Three lower bounds compared for a sum of exponentials

(a) A particle in three dimensions has H = −∇² + V with V = −60e^(−r) + 2e^(−2r) (ħ²/2m = 1). E₀ is its lowest energy. Bound E₀ by a solvable potential, by a factorization and by Temple's inequality.
(b) As in (a), with V = −60e^(−r) + 10e^(−2r).

Bounds are rounded outwards (lower ones down, upper ones up), and energy variances are rounded up. Gaps, percentages and ratios of misses come from the rounded numbers as printed.

(a) The ground state has no node, so work among s states. On u = rψ, with u(0) = 0, H acts as −u″ + Vu. Put z = 1 − e^(−r) ∈ (0, 1), so that z′ = 1 − z and V = −58 + 56z + 2z².

The Hulthén potential V₀ = −5/z has levels eₙ = −(5 + (n + 1)²)²/(2n + 2)² while (n + 1)² < 5, and a continuum from −5. Since
  z(V − V₀ + 195/8) = 5 − 269z/8 + 56z² + 2z³ = 2z(z − 1/4)² + 57(z − 45/152)² + 5/1216 ≥ 0
min–max gives E₀ ≥ −9 − 195/8 = −267/8.

For real W(r), integrating ‖u′ + Wu‖² by parts gives H = A†A + U, with A = d/dr + W and U = V + W′ − W² (it is enough to treat u that vanish near r = 0). As A†A ≥ 0, E₀ ≥ inf U, and a number lies under U if the difference can be written with no negative term. With W = a/z + bz + kz², U = −(a² + a)/z² + a/z − 2ab + b − 58 + (−2ak − b + 2k + 56)z + (−b² − 2k + 2)z² − 2bkz³ − k²z⁴, and inf U is largest near a = −0.916, b = 10.4 and k = −5.43. For W = −9/(10z) + 103z/10 − 27z²/5,
  W′ = 9/(10z²) − 9/(10z) + 103/10 − 211z/10 + 54z²/5 and W² = 81/(100z²) − 927/50 + 243z/25 + 10609z²/100 − 2781z³/25 + 729z⁴/25
  U = 9/(100z²) − 9/(10z) − 729/25 + 1259z/50 − 9329z²/100 + 2781z³/25 − 729z⁴/25
  z²(U + 147/5) = 9/100 − 9z/10 + 6z²/25 + 1259z³/50 − 9329z⁴/100 + 2781z⁵/25 − 729z⁶/25 = (z − 1/6)²[z(z − 5/12)²(3861/50 − 729z/25) + (4309/400)(z − 1/2)² + 25/1152 + 431z/2400] + (529/5760)(z − 55/138)² ≥ 0
so E₀ ≥ −147/5 = −29.4.

Let E₁ be the bottom of the rest of the spectrum in this sector. The Hulthén potential V₀ = −13/z has levels eₙ = −(13 + (n + 1)²)²/(2n + 2)² while (n + 1)² < 13, and a continuum from −13. Since
  z(V − V₀ + 18/5) = 13 − 272z/5 + 56z² + 2z³ = 2z(z − 2/5)² + (288/5)(z − 19/40)² + 1/250 ≥ 0
min–max gives E₁ ≥ −289/16 − 18/5 = −1733/80 > −22. If E₁ ≥ ρ, then (H − E₀)(H − ρ) ≥ 0, so a state of mean energy η < ρ and variance σ² gives Temple's bounds η − σ²/(ρ − η) ≤ E₀ ≤ η.

For u = (1 + 7z/2)φ with φ = z e^(−3r), (H + 29)u = (18 − 133z + 198z² + 7z³)φ. Averaging over the normalized φ², ⟨zⁿ⁺¹⟩/⟨zⁿ⟩ = (n + 3)/(n + 9), so ⟨z⟩ = 1/3, ⟨z²⟩ = 2/15, ⟨z³⟩ = 2/33, ⟨z⁴⟩ = 1/33, ⟨z⁵⟩ = 7/429 and ⟨z⁶⟩ = 4/429. Then
  ‖u‖² = ⟨1 + 7z + 49z²/4⟩ = 1 + 7/3 + 49/30 = 149/30
  (u, (H + 29)u) = ⟨18 − 70z − 535z²/2 + 700z³ + 49z⁴/2⟩ = 18 − 70/3 − 107/3 + 1400/33 + 49/66 = 13/6
  ‖(H + 29)u‖² = ⟨324 − 4788z + 24817z² − 52416z³ + 37342z⁴ + 2772z⁵ + 49z⁶⟩ = 324 − 1596 + 49634/15 − 34944/11 + 37342/33 + 588/13 + 196/429 = 80372/2145
so η = −29 + (13/6)/(149/30) = −4256/149 and σ² = (80372/2145)/(149/30) − (65/149)² < 7.36. Thus E₀ ≥ −4256/149 − 7.36/(−22 + 4256/149) > −29.69.

So −29.40 ≤ E₀ ≤ −28.56, a gap of 2.9% of the binding energy. Numerically (uncertified) E₀ ≈ −28.935. On the same scale the lower bounds −33.38, −29.40 and −29.69 miss it by 15%, 1.6% and 2.6%, and the upper by 1.3%. Here the factorization comes 0.755/0.465 ≈ 1.6 times closer than Temple's inequality.

(b) Put z = 1 − e^(−r) ∈ (0, 1), so that z′ = 1 − z and V = −50 + 40z + 10z².

The Hulthén potential V₀ = −5/z has levels eₙ = −(5 + (n + 1)²)²/(2n + 2)² while (n + 1)² < 5, and a continuum from −5. Since
  z(V − V₀ + 62/3) = 5 − 88z/3 + 40z² + 10z³ = (z − 1/3)²(131/3 + 10z) + 3(z − 2/9)² ≥ 0
min–max gives E₀ ≥ −9 − 62/3 = −89/3.

With W = a/z + bz, U = −(a² + a)/z² + a/z − 2ab + b − 50 + (40 − b)z + (10 − b²)z², and inf U is largest near a = −0.724 and b = 6.03. For W = 6z − 3/(4z),
  W′ = 3/(4z²) − 3/(4z) + 6 − 6z and W² = 9/(16z²) − 9 + 36z²
  U = 3/(16z²) − 3/(4z) − 35 + 34z − 26z²
  z²(U + 142/5) = 3/16 − 3z/4 − 33z²/5 + 34z³ − 26z⁴ = (z − 1/5)²[(1 − z)(12/5 + 26z) + 731/3900] + (5041/3900)(z − 181/710)² ≥ 0
so E₀ ≥ −142/5 = −28.4.

The Hulthén potential V₀ = −13/z has levels eₙ = −(13 + (n + 1)²)²/(2n + 2)² while (n + 1)² < 13, and a continuum from −13. Since
  z(V − V₀ + 5/3) = 13 − 145z/3 + 40z² + 10z³ = 10z(z − 1/2)² + 50(z − 61/120)² + 23/288 ≥ 0
min–max gives E₁ ≥ −289/16 − 5/3 = −947/48 > −20.

For u = (1 + 4z)φ with φ = z e^(−3r), (H + 26)u = (−1/z + 32 − 156z + 170z² + 40z³)φ. Averaging over the normalized φ², ⟨zⁿ⁺¹⟩/⟨zⁿ⟩ = (n + 3)/(n + 9), so ⟨1/z²⟩ = 28, ⟨1/z⟩ = 4, ⟨z⟩ = 1/3, ⟨z²⟩ = 2/15, ⟨z³⟩ = 2/33, ⟨z⁴⟩ = 1/33, ⟨z⁵⟩ = 7/429 and ⟨z⁶⟩ = 4/429. Then
  ‖u‖² = ⟨1 + 8z + 16z²⟩ = 1 + 8/3 + 32/15 = 29/5
  (u, (H + 26)u) = ⟨−1/z + 28 − 28z − 454z² + 720z³ + 160z⁴⟩ = −4 + 28 − 28/3 − 908/15 + 480/11 + 160/33 = 144/55
  ‖(H + 26)u‖² = ⟨1/z² − 64/z + 1336 − 10324z + 35136z² − 50480z³ + 16420z⁴ + 13600z⁵ + 1600z⁶⟩ = 28 − 256 + 1336 − 10324/3 + 23424/5 − 100960/33 + 16420/33 + 95200/429 + 6400/429 = 18932/715
so η = −26 + (144/55)/(29/5) = −8150/319 and σ² = (18932/715)/(29/5) − (144/319)² < 4.37. Thus E₀ ≥ −8150/319 − 4.37/(−20 + 8150/319) > −26.34.

So −26.34 ≤ E₀ ≤ −25.54, a gap of 3.3% of the zero-point energy (24.3). Numerically (uncertified) E₀ ≈ −25.719. On the same scale the lower bounds −29.67, −28.40 and −26.34 miss it by 16%, 11% and 2.6%, and the upper by 0.74%. Here Temple's inequality comes 2.681/0.621 ≈ 4.3 times closer than the factorization.